Moment hierarchy for a compass–Heisenberg-type model on the NiAs net, K = (1, 1), J = −0.3

Spins 1/2 with Pauli matrices σ = (X, Y, Z) sit on the infinite NiAs net (octahedral and trigonal-prismatic sites). Its 3D cell has four sites (A1, A2, B1, B2), and B1(0,1,0) is B1 shifted by (0,1,0) cells. Each cell's twelve bonds form two symmetry classes:
class 1, K₁ = 1: x-bonds A1–B1, A1–B1(0,1,0), A1–B2, A1–B2(0,−1,0), A2–B1, A2–B1(0,1,0), A2–B2(0,0,1), A2–B2(0,−1,1) (making sheets)
class 2, K₂ = 1: y-bonds A1–B2(1,0,0), A2–B1(−1,0,0); z-bonds A1–B1(−1,0,0), A2–B2(1,0,1) (making chains)
H = Σ K σᵞᵢσᵞⱼ + J Σ σᵢ·σⱼ counts each bond once, with J = −0.3. Here γ is the bond's own axis. Bound the ground-state energy per site, e.

Bounds and proved ranges are rounded outwards (lower ends down, upper ends up). Gaps and percentages come from the printed numbers.

Let k₁, k₂ be the means of ⟨σᵞσᵞ⟩ over each class and c₁, c₂ those of ⟨σ·σ⟩ over each class. Then e = 2k₁ + k₂ − 0.6 c₁ − 0.3 c₂. A symmetry that permutes the bonds' axes permutes X, Y and Z with them, by a rotation that includes time reversal if the permutation is odd. One bond is diagonal in Bell states, with levels −0.1, −1.3, 0.7, 0.7. Term by term, e ≥ −3 × 1.3 = −3.9000.

Any state bounds e from above. These repeat a unit along the given cell vectors, perhaps with commuting or disjoint gates on top, so that interval arithmetic can evaluate them on the infinite lattice.
optimized unit | repeated by | e ≤
eight unentangled spins | (2,1,0) (0,1,0) (0,0,1) | −1.7 + 10⁻⁶
eight spins with 24 commuting gates exp(−iθSᶻSᶻ), one a bond, in local axes | (2,1,0) (0,1,0) (0,0,1) | −1.8407
one 16-site cluster | (2,1,0) (0,1,1) (0,1,−1) | −1.7756
one 16-site cluster joined by four 4-site gates | (2,0,0) (0,1,1) (0,1,−1) | −1.8230

The matrix ⟨P†Q⟩ over any list of operators is positive semidefinite in every state. A ground state averaged over symmetries keeps its energy, so entries can be equated under translations and 8 point operations, and many vanish or coincide by spin symmetries and time reversal. Optimizing over the remaining entries, or moments, is a semidefinite program, whose dual certificate is verified in interval arithmetic. Lists are centred on A1 and B1, with 1 included, and reach is the sum of an operator's sites' distances from the centre, in bonds. For example, with A1, B1, B2(1,0,0), B1(−1,0,0) as sites 0 to 3, the matrix's real part includes
P \ Q | X₀ | X₁ | X₂ | iZ₀Y₂ | iZ₀Y₃
X₀ | 1 | k₁ | ⟨X₀X₂⟩ | k₂ | ⟨Y₀Y₃⟩
X₁ | k₁ | 1 | ⟨X₁X₂⟩ | 0 | 0
X₂ | ⟨X₀X₂⟩ | ⟨X₁X₂⟩ | 1 | −⟨Y₀Y₃⟩ | 0
iZ₀Y₂ | k₂ | 0 | −⟨Y₀Y₃⟩ | 1 | ⟨Y₂Y₃⟩
iZ₀Y₃ | ⟨Y₀Y₃⟩ | 0 | 0 | ⟨Y₂Y₃⟩ | 1

rung | operators added (how many at each centre) | moments | e ≥ | relative gap to −1.8407 | uncertified k₁, k₂, c₁, c₂ | seconds
1 | X, Y, Z to reach 1 (21+21); H's own bond strings to reach 1 (18+18) | 29 | −1.9803 | 7.6% | −0.84, −0.28, −0.36, 0.79 | <0.1
2 | X, Y, Z to reach 2 (81+75); H's own bond strings to reach 3 (108+108) | 1299 | −1.9803 | 7.6% | −0.84, −0.28, −0.36, 0.79 | 0.7
3 | other Pauli strings on bonds to reach 1 (36+36) | 1299 | −1.8802 | 2.1% | −0.89, −0.20, −0.60, 0.88 | 0.8
4 | X, Y, Z to reach 5 (771+765); other Pauli strings on bonds to reach 3 (216+216) | 4196 | −1.8576 | 0.92% | −0.91, −0.17, −0.67, 0.91 | 27

Starting from rung 3's −1.8802, each group of operators is either dropped or extended by one shell, and the extensions' gains were used to choose rung 4:
operators | e ≥ if dropped | next reach (how many) | moments | e ≥ if extended
X, Y, Z | −1.9803 | 3 (207+201) | 1550 | −1.8667
H's own bond strings | −1.8802 | not run | – | –
other Pauli strings on bonds | −1.9803 | 3 (216+216) | 2781 | −1.8669
Of the extensions that were run, that of X, Y, Z gains most, 0.0135 or 34% of that rung's gap.

Rung 4 raises the −3.9000 found by hand to −1.8576, with a separate certificate that isn't printed. So −1.8576 ≤ e ≤ −1.8407, which is 0.1407 to 0.1576 below the unentangled state's −1.7. Diagonalizing 16 sites with periods (2,1,0) (0,2,0) (0,0,1) gives an uncertified −1.8445. Minimizing and maximizing a mean under rung 3 and e ≤ −1.8407 bounds it too.
symmetry-averaged mean | rung 4, uncertified | best trial state | proved range
k₁ | −0.909 | −0.922 | −0.970 to −0.760
k₂ | −0.171 | −0.149 | −0.323 to −0.070
c₁ | −0.671 | −0.722 | not run
c₂ | 0.905 | 0.935 | 0.627 to 0.984

At other values of J, rung 3 and a state with commuting gates, its repeating unit and angles chosen afresh for each row, give these bounds, beside the rung's uncertified means:
J | e ≥ | e ≤ | relative gap | k₁ | k₂ | c₁ | c₂
−0.9 | −2.5487 | −2.3701 | 7.5% | −0.22 | 0.35 | 0.90 | 0.93
−0.7 | −2.0803 | −1.8280 | 14% | −0.39 | −0.09 | 0.56 | 0.61
−0.5 | −1.8784 | −1.7696 | 6.1% | −0.73 | −0.23 | −0.17 | 0.72
−0.1 | −1.9909 | −1.9734 | 0.89% | −0.95 | −0.16 | −0.86 | 0.96
0.1 | −2.4053 | −2.3847 | 0.86% | −0.95 | −0.16 | −1.04 | −1.29
0.5 | −3.8204 | −3.7363 | 2.3% | −0.89 | −0.21 | −1.18 | −1.31